Young-diagram inequalities for the SU(4) diamond chain

For each n ∈ ℤ, the sites aₙ, bₙ and cₙ have four states (colours), P swaps two sites, and

H = Σₙ [4 [P(aₙ, bₙ) + P(aₙ, cₙ) + P(bₙ, aₙ₊₁) + P(cₙ, aₙ₊₁)] + P(bₙ, cₙ)].

Bound the ground-state energy per cell, e, in exact rationals.

Bounds and percentage ranges are rounded outwards (lower ends down, upper ends up), but values after ≈ are rounded to the nearest. The gap and percentages come from the printed bounds.

Averaged over n, let x = ⟨P(aₙ, bₙ) + P(aₙ, cₙ) + P(bₙ, aₙ₊₁) + P(cₙ, aₙ₊₁)⟩/4 and y = ⟨P(bₙ, cₙ)⟩, so that e = 16x + y. A block here is two groups of sites, with one coupling inside each and one between them. The sum P(A) of all swaps in a group equals Σ(column − row) over the boxes of its Young diagram, which has at most four rows and is written by row lengths. The swaps across are P(A; B) = P(A ∪ B) − P(A) − P(B), and α⊗β → γ gives the diagrams of A, B and A ∪ B. A block's lowest level, averaged over its images under the lattice's symmetries, is a linear inequality on the means, and a linear program combines these.

Single bonds give x ≥ −1 and y ≥ −1, so e ≥ −16 − 1 = −17. Such blocks of three or four gain nothing in x and y alone.

Blocks of five sites:
- P(b₁, c₁, b₂, c₂; a₂) is least for [211]⊗[1] → [2111], at −5 + 2 = −3, so x ≥ −3/4 (the last optimum had −1).
Then e = 16x + y ≥ −12 − 1 = −13. An optimal point is x = −3/4, y = −1. Such blocks of six gain nothing in x and y alone.

Bring in the uncoupled p = ⟨P(bₙ, cₙ₊₁) + P(cₙ, bₙ₊₁)⟩/2, q = ⟨P(aₙ, aₙ₊₁)⟩, r = ⟨P(bₙ, bₙ₊₁) + P(cₙ, cₙ₊₁)⟩/2 and t = ⟨P(aₙ, bₙ₊₁) + P(aₙ, cₙ₊₁) + P(bₙ, aₙ₊₂) + P(cₙ, aₙ₊₂)⟩/4, which must cancel in the end:
- 2P(b₁, c₁, a₂, c₂; a₁, b₂) + 3P(b₁, c₁, a₂, c₂) is least for [1111]⊗[11] → [2211], at 2(−5 + 6 + 1) + 3×(−6) = −14, tied with [1111]⊗[2] → [3111] and [211]⊗[2] → [2211], so 15x + 5y + 5p + 2q + 5r + 2t ≥ −14.
- 4P(b₁, c₁, b₂, c₂; a₂) − P(b₁, c₁, b₂, c₂) is least for [211]⊗[1] → [2111], at 4(−5 + 2) − (−2) = −10, tied with [31]⊗[1] → [311] and [4]⊗[1] → [41], so 8x − y − p − r ≥ −5.
- 2P(c₁, b₂; a₂) − P(c₁, b₂) is least for [11]⊗[1] → [111], at 2(−3 + 1) − (−1) = −3, tied with [2]⊗[1] → [21], so 4x − p ≥ −3.
- 2P(a₁, a₂; b₁) − P(a₁, a₂) is least for [11]⊗[1] → [111], at 2(−3 + 1) − (−1) = −3, tied with [2]⊗[1] → [21], so 4x − q ≥ −3.
- 2P(b₁, b₂; a₂) − P(b₁, b₂) is least for [11]⊗[1] → [111], at 2(−3 + 1) − (−1) = −3, tied with [2]⊗[1] → [21], so 4x − r ≥ −3.
- −2P(b₂, c₂; a₁) + P(b₂, c₂) is least for [11]⊗[1] → [21], at −2(0 + 1) + (−1) = −3, tied with [2]⊗[1] → [3], so y − 4t ≥ −3.
Then e = (16/63)(15x + 5y + 5p + 2q + 5r + 2t) + (25/63)(8x − y − p − r) + (55/63)(4x − p) + (32/63)(4x − q) + (55/63)(4x − r) + (8/63)(y − 4t) ≥ −32/9 − 125/63 − 55/21 − 32/21 − 55/21 − 8/21 = −799/63 ≈ −12.6825. An optimal point is x = −46/63, y = −1, p = 5/63, q = 5/63, r = 5/63, t = 1/2.

All two-group blocks of up to six among seven consecutive sites (ordered a₁, b₁, c₁, a₂, …), with 9 unknowns, stay at −799/63. The uncoupled p, q, r and t were picked with hindsight, by trying subsets of the means in this program's certificate.

From above, take products of antisymmetrized blocks. A swap is −1 inside one, and between blocks its mean is the chance of equal colours. Periods of 1, 2, 3 and 4 cells were searched.
- Single sites, repeated every cell: give colour 1 to a₁, colour 2 to b₁ and colour 3 to c₁. Then x = 0 and y = 0, so e ≤ 0.
- Pairs, repeated every four cells: antisymmetrize a₁b₁ in colours {1, 2}, c₁a₂ in colours {3, 4}, b₂c₂ in colours {1, 2}, a₃b₃ in colours {3, 4}, c₃a₄ in colours {1, 2} and b₄c₄ in colours {3, 4}. Then x = (−4×1 + 12×0)/16 = −1/4 and y = (2×0 − 2×1)/4 = −1/2, so e ≤ −9/2 = −4.5.
- Up to four sites, repeated every four cells: antisymmetrize a₁b₁c₁a₂ in a singlet, b₂c₂a₃b₃ in a singlet and c₃a₄b₄c₄ in a singlet. Then x = (−10×1 + 6×1/4)/16 = −17/32 and y = (−3×1 + 1/4)/4 = −11/16, so e ≤ −147/16 = −9.1875.

Numerically, weighted clusters of 8 sites certify e ≥ −12.009 (1 s for the best cluster tried), and a matrix-product state of bond dimension 32 certifies e ≤ −10.915 (9 s). The gap between the rational bounds −799/63 and −147/16 is 3.50, about 23% of the best upper bound's depth below the infinite-temperature energy of 4.25. By the numerical bounds, the rational lower bound's own error is 19 to 51% of that gap.

The matrix-product state has x = −0.620, y = −0.998, p = 0.207, q = 0.055, r = 0.208 and t = 0.322 (uncertified).